Branching on symmetry in a 2-RDM bound: 6 electrons in 6 orbitals of the anion CC1=B[CH-]1 with its C2–B bond stretched to 1.80 Å

The anion C₃H₄B⁻ (SMILES CC1=B[CH-]1, with its heavy atoms numbered from the left), with its C2–B bond stretched from 1.56 to 1.80 Å. Bond lengths in Å: C2–C4 1.34. We keep 6 electrons in 6 atom-centred combinations of RHF/6-31G orbitals, and freeze the other 22. They are 1 = sp(C2), 2 = sp(B), 3 = p(C2), 4 = p(C4), 5 = sp′(B), 6 = p(B).

H = Σ h_pq E_pq + ½ Σ (pq|rs)(E_pq E_rs − δ_qr E_ps), where E_pq = a_p†a_q + b_p†b_q, and a and b annihilate up and down electrons. Our bounds are for this finite model, defined by these rounded integrals, with h_pq = h_qp, (pq|rs) = (qp|rs) = (rs|pq) and all others zero. Repulsion integrals under 2 were replaced by their mean field. All energies are in millihartree.
h11 = −1928, h22 = −1619, h33 = −1767, h44 = −1501, h55 = −1592, h66 = −1553, h12 = −175, h15 = −11, h25 = −142, h34 = −131, h36 = −46, h46 = −87
(11|11) = 684, (11|22) = 350, (11|33) = 565, (11|44) = 304, (11|55) = 242, (11|66) = 278, (22|22) = 534, (22|33) = 306, (22|44) = 292, (22|55) = 433, (22|66) = 454, (33|33) = 628, (33|44) = 329, (33|55) = 218, (33|66) = 257, (44|44) = 612, (44|55) = 233, (44|66) = 285, (55|55) = 500, (55|66) = 440, (66|66) = 495
(12|12) = 8, (13|13) = 59, (14|14) = 3, (15|15) = 3, (23|23) = 3, (24|24) = 2, (25|25) = 63, (26|26) = 35, (34|34) = 5, (36|36) = 2, (46|46) = 4, (56|56) = 76
(11|12) = −3, (11|15) = −23, (11|25) = 47, (11|34) = −15, (11|36) = −2, (22|12) = −8, (22|15) = 3, (22|25) = 39, (22|46) = −4, (33|12) = −8, (33|15) = −20, (33|25) = 36, (33|34) = −11, (33|36) = −7, (33|46) = 2, (44|12) = −2, (44|15) = −5, (44|25) = 10, (44|34) = −11, (44|36) = 3, (44|46) = −9, (55|12) = −16, (55|15) = 12, (55|25) = −17, (55|36) = −5, (55|46) = −9, (66|12) = −13, (66|15) = 4, (66|25) = 12, (66|36) = −3, (66|46) = −3
(12|25) = 8, (12|36) = 2, (13|14) = −5, (13|16) = 2, (13|26) = 9, (13|35) = −3, (13|56) = 8, (14|56) = −2, (15|25) = −7, (23|26) = 3, (23|56) = 4, (25|36) = 4, (26|45) = −2, (26|56) = 21, (35|56) = −3, (45|56) = −6

We want a narrow window on the energy E of the lowest singlet. Does symmetry help more than further positivity conditions? The variational 2-RDM (two-electron reduced density matrix) lower bound, or bootstrap, is a semidefinite program. Its unknowns are the one- and two-body moments (expectation values), and it minimizes ⟨H⟩ under conditions that the true state meets. The moments that it finds, the minimizer, need not be those of any state. They can be taken real, and averaged over spin rotations and the changes of orbitals' signs that leave H unchanged. We start with the sum rules ⟨N⟩ = 6, ⟨E_pq N⟩ = 6⟨E_pq⟩ and ⟨S²⟩ = 0, and with ⟨O†O⟩ ≥ 0 for every O that removes two electrons (the P condition), adds two (Q) or moves one (G). Our plan from the start is to branch on a symmetry. In the first step we compare that with some cheap conditions, and then we set a target for the gap. At each later step we try further conditions, going on to larger ones, up to a limit, if none gains much. We shortlist them by their results, and from that list keep the cheapest that meets the target, or else the cheapest that gains at least three quarters as much as the best.

For orbital 1, say, α1 = a1†a1, β1 = b1†b1, α1′ = 1 − α1, n1 = E11, m1 = 2 − n1, q1 = n1 − 1, S1 is its spin, and z1 and s1 project on zero and single occupation. A configuration lists the number of electrons in each orbital. The upper bound comes from a trial state, here the lowest singlet eigenvector, at −5877.714. Its main configurations, with their weights rounded down, are 201120 24.7%, 111120 23.7%, 200220 10.4%, 200121 7.9%, 110220 5.9%, 112020 5.1%. Numbers are computed in floating point unless they are called proved. Proved bounds are rounded outwards. Unproved energies and gains can be off by 1 in their last digit, as we round them so that they add up. Working uses the printed numbers, an expectation value given without working uses the unrounded moments, and a 0 may be a small number rounded.

Step 1. P, Q and G give −5892.705, which leaves a gap of 14.991. We show a few of the moments, rounded, in units of 10⁻⁴. We mostly pick ones that differ a lot from the trial state's, or that a test below depends on.
moment | meaning | trial state | minimizer
q3n6 | excess electrons in p(C2) times electrons in p(B) | −1266 | −1359
S1·S3 | spin correlation of sp(C2) and p(C2) | 148 | 328
S2·S3 | spin correlation of sp(B) and p(C2) | −162 | −352
S2·S6 | spin correlation of sp(B) and p(B) | 27 | 134
S4·S6 | spin correlation of p(C4) and p(B) | −856 | −1152
E64 | an electron from p(C4) to p(B) | 4419 | 4548
E25² | a pair from sp′(B) to sp(B) | −763 | −1245
Against the trial state, the minimizer changes the terms of H that move no electrons by −14.32. Among the others, it saves most on moving a pair from sp′(B) to sp(B) (−3.04), then an electron from p(C4) to p(B) (−2.93), then an electron from sp′(B) to sp(B) (−2.61).

To find the numbered tests, we scan thousands of simple inequalities at the minimizer, and pick a few that it breaks, favouring short ones with a large estimated gain.

(1) X = α3 + α4 + α6 − 1 takes integer values, so X(X − 1) ≥ 0.
⟨½X(X − 1)⟩ = ⟨1 − α3 − α4 − α6 + α3α4 + α3α6 + α4α6⟩ = 10000 − 3991 − 4926 − 1448 + 54 + 160 + 127 = −24, which is impossible. The trial state gives 5.8.

Erdahl's T1 condition is ⟨O†O + OO†⟩ ≥ 0 for any sum O of products of three annihilators. The three-body terms cancel. T2 is like T1, but for products of a creator followed by two annihilators. Braces limit O to some orbitals. Three sets in braces give the orbitals for each of O's three factors. Doublet or quartet limits O to that spin. We can ask that a few orbitals have a positive reduced density matrix, with only the electron numbers and spins that the other orbitals can complete. Its higher moments are new unknowns, shared with any other condition on those orbitals.
A condition's cost is its number of Lagrange multipliers: one for an equation or inequality, and r(r + 1)/2 for each spin block with r rows, which makes 2034 for P, Q and G. Its least eigenvalue is that of its matrix at the current minimizer, in the moments' units, with a row for each distinct product of operators. Its gain is the rise in the bound when we add it and solve again. A density matrix has a row for each allowed state. Higher moments are chosen to make the least eigenvalue as large as possible, even where kept conditions share them.
To search for good orbitals for a type of condition, we estimate the gains of many choices, solve with up to three of the most promising, and list the best. Other candidates may just take the orbitals of a numbered test. In all we solve with 9 conditions, and list 5.
condition | cost | least eigenvalue | gain
(1) for every choice of orbitals | 20 | – | 0.243
quartet T2 on {1,2,3} | 45 | −41 | 0.939
density matrix of {3,4,6} | 105 | −11 | 4.140
T1 on {4}{1,3,4,6}{2,3,4,6} | 192 | −109 | 3.260
density matrices of {1,2,3} and {1,2,5} | 210 | −7.1 | 4.606

Now consider symmetry. Every term of H changes the number of electrons in {1,2,5} by an even amount, so an eigenstate can be taken to have a definite parity there, which is that of the number of singly occupied orbitals.
{1,2,5} is even in the trial state, which requires four inequalities. The minimizer does worst on −s1 + s2 + s5 ≥ 0, with ⟨−s1 + s2 + s5⟩ = −4402 + 4387 + 57 = 42, which passes this test.

We can add the density matrix of such a set with both parities, or branch: solve once with only its even states and once with only its odd ones, and take the lower of the two bounds.
orbitals | both parities | even | odd | gain
{1,2,5} | −5889.324 | −5889.200 | −5720.812 | 3.505
As planned, we branch on {1,2,5}, which gains less than the best of the conditions above, even though we put a low cap on their cost. The density matrix with both parities already gives 3.381 of that gain. Adding all of T1 instead would gain 12.697 at a cost of 2695. The odd branch is already above the trial state, so only the even one needs more work, and its gap is 11.486. We set a target of 1. From now on, a density matrix keeps only the states that can occur in that branch.

Step 2.
moment | meaning | trial state | minimizer
m5n6 | holes in sp′(B) times electrons in p(B) | 830 | 1112
S1·S3 | spin correlation of sp(C2) and p(C2) | 148 | 306
S2·S3 | spin correlation of sp(B) and p(C2) | −162 | −311
S4·S6 | spin correlation of p(C4) and p(B) | −856 | −1080
E64 | an electron from p(C4) to p(B) | 4419 | 4509

The negative eigenvalues of the whole T1 matrix, over spin orbitals, add up to −4877 in those units, with most weight on products of the orbitals 256 (7%), 134 (6%), 156 (6%) and 456 (5%). Those of T2 add up to −21723, led by 4†56 (2%), 6†34 (2%), 3†56 (2%) and 5†34 (2%).

(2) This tests the amplitude for moving an electron from p(C2) to p(B) with the T2 operators u = b6†a3a4, v = b6†a4a6 and w = b3†a4a6, writing (u,v) for ⟨u†v + vu†⟩.
(u,u) = ⟨α3α4β6′ + α3′α4′β6⟩ = ⟨β6 + α3α4 − α3β6 − α4β6⟩ = 1395 + 32 − 583 − 839 = 5
(v,v) = ⟨α4α6β6′ + α4′α6′β6⟩ = ⟨β6 + α4α6 − α4β6 − α6β6⟩ = 1395 + 119 − 839 − 258 = 417
(w,w) = ⟨β3′α4α6 + β3α4′α6′⟩ = ⟨β3 − β3α4 − β3α6 + α4α6⟩ = 3986 − 2608 − 583 + 119 = 914
(u,v) = ⟨−a6†a3α4 + a6†a3β6⟩ = −(−45) + 73 = 118
(u,w) = ⟨a6†b6†b3a3⟩ = 118
(v,w) = ⟨b6†b3 − b6†b3α4 − b6†b3α6⟩ = 1983 − 1275 − 73 = 635
For O = 2u − 2v + w, (O,O) = 4(5) + 4(417) + 914 − 8(118) + 4(118) − 4(635) = −410, which is impossible. The trial state gives 132.

(3) This tests the amplitude for moving an electron from sp(C2) to sp(B) with the T1 operators u = a2a5b6, v = a1a5b6 and w = a5b5a6.
(u,u) = ⟨α2α5β6 + α2′α5′β6′⟩ = ⟨α5′ − α2α5′ + α2β6 − α5′β6⟩ = 312 − 157 + 238 − 282 = 111
(v,v) = ⟨α1α5β6 + α1′α5′β6′⟩ = ⟨α5′ − α1α5′ + α1β6 − α5′β6⟩ = 312 − 194 + 1154 − 282 = 990
(w,w) = ⟨α5β5α6 + α5′β5′α6′⟩ = ⟨α6 + α5′β5′ − α5′α6 − β5′α6⟩ = 1395 + 298 − 274 − 282 = 1137
(u,v) = ⟨−a2†a1α5′ + a2†a1β6⟩ = −33 + 426 = 393
(u,w) = ⟨a2†b6†b5a6⟩ = −95
(v,w) = ⟨a1†b6†b5a6⟩ = 54
For O = 8u − 3v + w, (O,O) = 64(111) + 9(990) + 1137 − 48(393) + 16(−95) − 6(54) = −3557, which is impossible. The trial state gives 1641. Mixing in 3557/5198 ≈ 68% of the trial state would repair it, so alone it can close at most that much of the gap.

T2′ extends T2 by letting each of its two squares add its own single annihilators, on any of the same orbitals, to O.
We solve with 15 conditions, and list 8.
condition | cost | least eigenvalue | gain
(3) alone | 1 | – | 0.806
(2) with any coefficients | 6 | −46 | 0.577
T2 on {4,6} | 39 | −14 | 0.152
quartet T2 on {3,4,6} | 45 | −54 | 1.072
density matrix of {3,4,6} | 56 | −27 | 2.570
T2′ on {6}†{3}{3,4,6} | 69 | −26 | 0.196
(2) for every choice of orbitals | 120 | – | 0.592
T1 on {1,3,4,6} | 220 | −71 | 2.720
We keep the density matrix of {3,4,6}, and the gap falls to 8.916.

Step 3.
moment | meaning | trial state | minimizer
S1·S3 | spin correlation of sp(C2) and p(C2) | 148 | 298
S2·S3 | spin correlation of sp(B) and p(C2) | −162 | −300
E25² | a pair from sp′(B) to sp(B) | −763 | −1007
E31² | a pair from sp(C2) to p(C2) | −350 | −598
E21q3 | an electron from sp(C2) to sp(B), times excess electrons in p(C2) | −1292 | −1390

The negative eigenvalues of T1 add up to −4126, led by 256 (9%), 134 (8%), 156 (6%) and 234 (5%). Those of T2 add up to −16772, led by 1†56 (2%), 3†56 (2%), 6†12 (2%) and 4†56 (2%).

(4) This tests the amplitude for moving an electron from sp(C2) to sp(B) with the T1 operators u = b1a3a4, v = b2a3a4, w = b2a4a6 and x = a2b3a4.
(u,u) = ⟨β1α3α4 + β1′α3′α4′⟩ = ⟨1 − β1 − α3 − α4 + β1α3 + β1α4 + α3α4⟩ = 112
(v,v) = ⟨β2α3α4 + β2′α3′α4′⟩ = ⟨1 − β2 − α3 − α4 + β2α3 + β2α4 + α3α4⟩ = 974
(w,w) = ⟨β2α4α6 + β2′α4′α6′⟩ = ⟨1 − β2 − α4 − α6 + β2α4 + β2α6 + α4α6⟩ = 2681
(x,x) = ⟨α2β3α4 + α2′β3′α4′⟩ = ⟨1 − α2 − β3 − α4 + α2β3 + α2α4 + β3α4⟩ = 3691
(u,v) = ⟨−b2†b1 + b2†b1α3 + b2†b1α4⟩ = −393
(u,w) = ⟨−a6†b2†b1a3⟩ = −538
(u,x) = ⟨−a2†b3†b1a3⟩ = −117
(v,w) = ⟨a6†a3 − a6†a3β2 − a6†a3α4⟩ = 1579
(v,x) = ⟨−a2†b3†b2a3⟩ = −200
(w,x) = ⟨a6†b2†b3a2⟩ = −33
For O = 13u + 10v − 3w + x, (O,O) = 169(112) + 100(974) + 9(2681) + 3691 + 260(−393) − 78(−538) + 26(−117) − 60(1579) + 20(−200) − 6(−33) = −17652, which is impossible. The trial state gives 4103. So alone it can close at most 17652/21755 ≈ 81% of the gap.

We solve with 16 conditions, and list 7.
condition | cost | least eigenvalue | gain
(4) alone | 1 | – | 1.524
T2 on {1,2} | 39 | 1.5 | 0.000
T1 on {4}{1,2}{3,6} | 46 | −85 | 2.333
T1 on {5}{3,6}{1,2,5} | 65 | −90 | 2.252
density matrix of {1,2,3} | 104 | −4.1 | 1.616
T1 on {1,2,3,4} | 220 | −79 | 2.254
T2′ on {1,2}†{3}{1,2,5} | 231 | −37 | 0.716
We keep T1 on {4}{1,2}{3,6}, and the gap falls to 6.583.

Step 4.
moment | meaning | trial state | minimizer
m5n6 | holes in sp′(B) times electrons in p(B) | 830 | 1000
S1·S2 | spin correlation of sp(C2) and sp(B) | −3177 | −3248
S1·S3 | spin correlation of sp(C2) and p(C2) | 148 | 272
S2·S3 | spin correlation of sp(B) and p(C2) | −162 | −266
E25 | an electron from sp′(B) to sp(B) | 105 | 113
Against the trial state, the minimizer changes the terms of H that move no electrons by −5.44. Among the others, it saves most on moving an electron from sp′(B) to sp(B) (−1.24), then a pair from sp(C2) to p(C2) (−1.13), then a pair from sp′(B) to sp(B) (−1.08).

The negative eigenvalues of T1 add up to −2969, led by 456 (6%), 156 (5%), 123 (5%) and 125 (5%). Those of T2 add up to −12276, led by 2†56 (3%), 6†12 (2%), 3†56 (2%) and 4†56 (2%).

(5) This tests the amplitude for moving an electron from p(C4) to p(B) with the T1 operators u = a5a6b6, v = a2b2a5, w = b4a5a6 and x = b1a2a5.
(u,u) = ⟨α5α6β6 + α5′α6′β6′⟩ = ⟨α5′ − α5′α6 − α5′β6 + α6β6⟩ = 38
(v,v) = ⟨α2β2α5 + α2′β2′α5′⟩ = ⟨α5′ + α2β2 − α2α5′ − β2α5′⟩ = 402
(w,w) = ⟨β4α5α6 + β4′α5′α6′⟩ = ⟨α5′ − β4α5′ + β4α6 − α5′α6⟩ = 611
(x,x) = ⟨β1α2α5 + β1′α2′α5′⟩ = ⟨α5′ + β1α2 − β1α5′ − α2α5′⟩ = 2175
(u,v) = ⟨a6†b6†b2a2⟩ = 17
(u,w) = ⟨−b6†b4α5′ + b6†b4α6⟩ = 190
(u,x) = ⟨−a6†b6†b1a2⟩ = 62
(v,w) = ⟨a6†b4†b2a2⟩ = −103
(v,x) = ⟨−b2†b1α2 + b2†b1α5′⟩ = −780
(w,x) = ⟨−a6†b4†b1a2⟩ = −4
For O = 5u − 2v − 2w − x, (O,O) = 25(38) + 4(402) + 4(611) + 2175 − 20(17) − 20(190) − 10(62) + 8(−103) + 4(−780) + 4(−4) = −1543, which is impossible. The trial state gives 405. So alone it can close at most 1543/1948 ≈ 79% of the gap.

(6) This tests the amplitude for moving an electron from sp(C2) to sp(B) with the T2 operators u = b1†a1a2, v = b2†a1a2 and w = b3†a2a3.
(u,u) = ⟨α1β1′α2 + α1′β1α2′⟩ = ⟨β1 − α1β1 + α1α2 − β1α2⟩ = 7457 − 5281 + 44 − 2210 = 10
(v,v) = ⟨α1α2β2′ + α1′α2′β2⟩ = ⟨β2 + α1α2 − α1β2 − α2β2⟩ = 2559 + 44 − 2210 − 383 = 10
(w,w) = ⟨α2α3β3′ + α2′α3′β3⟩ = ⟨β3 + α2α3 − α2β3 − α3β3⟩ = 4031 + 1086 − 1263 − 986 = 2868
(u,v) = ⟨b2†b1 − b2†b1α1 − b2†b1α2⟩ = 4150 − 3303 − 843 = 4
(u,w) = ⟨a1†b3†b1a3⟩ = −181
(v,w) = ⟨a3†b2†b3a1⟩ = 106
For O = 11u − 8v + w, (O,O) = 121(10) + 64(10) + 2868 − 176(4) + 22(−181) − 16(106) = −1664, which is impossible. The trial state gives 2404.

We solve with 21 conditions, and list 11.
condition | cost | least eigenvalue | gain
(5) alone | 1 | – | 0.387
T2 on {4,5} | 39 | −8.1 | 0.002
quartet T2 on {1,2,3} | 45 | −9.2 | 0.088
T1 on {5}{2,6}{1,2,4,6} | 93 | −52 | 0.495
T2 on {1,2,3}†{2}{1,3} | 99 | −9.1 | 0.080
density matrix of {1,2,3} | 104 | −3.9 | 0.904
density matrices of {1,2,3} and {4,5,6} | 208 | −3.9 | 1.413
T1 on {1,2,3,4} | 220 | −36 | 0.601
quartet T2 on {1,2,4,6} | 300 | −53 | 0.636
density matrices of {1,2,3}, {1,3,6} and {4,5,6} | 312 | −4.0 | 1.842
quartet T2 on {4,5,6}†{1,3,4,6}{2,3,4,6} | 465 | −36 | 1.297
We keep the density matrices of {1,2,3} and {4,5,6}, and the gap falls to 5.170.

Step 5.
moment | meaning | trial state | minimizer
z5 | sp′(B) empty | 228 | 263
m5n6 | holes in sp′(B) times electrons in p(B) | 830 | 971
S1·S6 | spin correlation of sp(C2) and p(B) | −26 | −72
S2·S6 | spin correlation of sp(B) and p(B) | 27 | 73
E25 | an electron from sp′(B) to sp(B) | 105 | 121

The negative eigenvalues of T1 add up to −2871, led by 156 (6%), 256 (5%), 356 (5%) and 125 (5%). Those of T2 add up to −11222, led by 6†12 (2%), 3†56 (2%), 5†56 (2%) and 2†56 (2%).

(7) This tests the amplitude for moving two electrons from sp(C2) and sp(B) to p(C2) and p(B) with the T1 operators u = a1a2a5, v = a3a5a6 and w = a4a5a6.
(u,u) = ⟨α1α2α5 + α1′α2′α5′⟩ = ⟨α5′ + α1α2 − α1α5′ − α2α5′⟩ = 276 + 48 − 184 − 132 = 8
(v,v) = ⟨α3α5α6 + α3′α5′α6′⟩ = ⟨α5′ − α3α5′ + α3α6 − α5′α6⟩ = 276 − 130 + 129 − 245 = 30
(w,w) = ⟨α4α5α6 + α4′α5′α6′⟩ = ⟨α5′ − α4α5′ + α4α6 − α5′α6⟩ = 276 − 139 + 115 − 245 = 7
(u,v) = ⟨−a3†a6†a2a1⟩ = 34
(u,w) = ⟨−a4†a6†a2a1⟩ = 6
(v,w) = ⟨−a4†a3α5′ + a4†a3α6⟩ = −105 + 77 = −28
For O = u − v − w, (O,O) = 8 + 30 + 7 − 2(34) − 2(6) + 2(−28) = −91, which is impossible. The trial state gives 4.1.

(8) This tests the amplitude for moving two electrons from p(C4) and sp′(B) to sp(C2) and p(B) with the T2 operators u = b5†a5a6, v = b5†a4a5, w = b1†a4a5 and x = b4†a2a5.
(u,u) = ⟨α5β5′α6 + α5′β5α6′⟩ = ⟨α5′ − α5′β5′ − α5′α6 + β5′α6⟩ = 10
(v,v) = ⟨α4α5β5′ + α4′α5′β5⟩ = ⟨α5′ − α4α5′ + α4β5′ − α5′β5′⟩ = 15
(w,w) = ⟨β1′α4α5 + β1α4′α5′⟩ = ⟨α4 − β1α4 + β1α5′ − α4α5′⟩ = 1181
(x,x) = ⟨α2β4′α5 + α2′β4α5′⟩ = ⟨α2 − α2β4 − α2α5′ + β4α5′⟩ = 1403
(u,v) = ⟨a6†a4α5′ − a6†a4β5′⟩ = 0
(u,w) = ⟨a6†b1†b5a4⟩ = 121
(u,x) = ⟨a6†b4†b5a2⟩ = 83
(v,w) = ⟨−b1†b5α4 + b1†b5α5′⟩ = 101
(v,x) = ⟨−a4†b4†b5a2⟩ = 34
(w,x) = ⟨−a4†b4†b1a2⟩ = 60
For O = 16u + 10v − 2w − x, (O,O) = 256(10) + 100(15) + 4(1181) + 1403 + 320(0) − 64(121) − 32(83) − 40(101) − 20(34) + 4(60) = −4693, which is impossible. The trial state gives 7789.

We solve with 25 conditions, and list 11.
condition | cost | least eigenvalue | gain
(7) with any coefficients | 6 | −30 | 0.132
(8) with any coefficients | 10 | −13 | 0.052
quartet T2 on {2,3,4} | 45 | −0.60 | 0.000
T1 on {5}{2,6}{1,3,4} | 99 | −30 | 0.350
density matrix of {1,3,6} | 104 | −3.2 | 0.429
density matrices of {1,2,3}, {1,3,6} and {4,5,6} | 312 | −3.2 | 0.429
T2 on {1,3,6} | 423 | −22 | 0.037
T2′ on {1,2,3,4,5}†{5}{4,6} | 583 | −27 | 0.188
T1 on {1,2,3,4,6} | 875 | −60 | 1.779
T2′ on {4,6}†{1,2,5}{3,4,6} | 1347 | −53 | 1.058
T1 on {1,3,5}{2,4,5}{2,3,4,6} | 1396 | −63 | 2.433
We keep T1 on {1,3,5}{2,4,5}{2,3,4,6}, and the gap falls to 2.737.

Step 6.
moment | meaning | trial state | minimizer
m5 | holes in sp′(B) | 477 | 549
S1·S3 | spin correlation of sp(C2) and p(C2) | 148 | 177
S2·S3 | spin correlation of sp(B) and p(C2) | −162 | −192
E25 | an electron from sp′(B) to sp(B) | 105 | 136
E65² | a pair from sp′(B) to p(B) | −2476 | −2574

The negative eigenvalues of T1 add up to −341, led by 566 (7%), 344 (7%), 233 (6%) and 134 (5%). Those of T2 add up to −1821, led by 4†23 (4%), 4†13 (3%), 6†12 (3%) and 1†34 (2%).

We solve with 17 conditions, and list 11.
condition | cost | least eigenvalue | gain
density matrices of {1,2,4}, {1,2,6} and {1,3,4} | 312 | −0.10 | 0.050
T1 on {1,2,5}{3,4,6}{3,4,6} | 423 | −21 | 0.335
T2 on {1,2,3} | 423 | 9.3 | 0.000
density matrix of {1,2,3,4} | 708 | −0.87 | 0.616
T1 on {1,2,3,4,6} | 875 | −20 | 0.232
density matrices of {1,2,3,4} and {1,3,4,6} | 953 | −1.1 | 0.971
quartet T2 on {1,2,3,4,6} | 1275 | −23 | 0.324
all of T1 | 2695 | −29 | 0.989
quartet T2 on {1,2,3,4,6}†{1,3,4,5,6}{2,3,4,5,6} | 2850 | −25 | 0.686
T2 on {1,2,3,4,6}†{1,2,3,4}{1,2,3,4,6} | 8535 | −32 | 0.391
T2′ on {1,2,3,4,6}†{1,2,3,4,5}{1,3,4,5,6} | 19503 | −51 | 2.039
We keep T2′ on {1,2,3,4,6}†{1,2,3,4,5}{1,3,4,5,6}, and the gap falls to 0.698.

That meets the target. Without branching, the same additions and the density matrix of {1,2,5} with both parities would leave 0.743. For comparison, the even branch would leave 2.123 with all of T1 at a cost of 2695, or 0.291 with all of T2′ at a cost of 30201.

For the conditions that we kept, the Lagrange multipliers write H as a constant plus terms with nonnegative expectation values (a sum-of-squares certificate, too long to print). Rounding them and the trial state, checking in exact arithmetic and rounding the result outwards proves that the odd branch is at least −5720.812, and that −5878.412 ≤ E ≤ −5877.713.
Evaluating the certificate in the trial state shows where the remaining gap is, rounded so as to add up: 0.022 in P, 0.056 in Q, 0.123 in G, 0.027 in the density matrix of {1,2,5}, 0.010 in the density matrix of {3,4,6}, 0.006 in the density matrices of {1,2,3} and {4,5,6}, 0.006 in T1 on {1,3,5}{2,4,5}{2,3,4,6} and 0.448 in T2′ on {1,2,3,4,6}†{1,2,3,4,5}{1,3,4,5,6}. The other condition has under 0.001.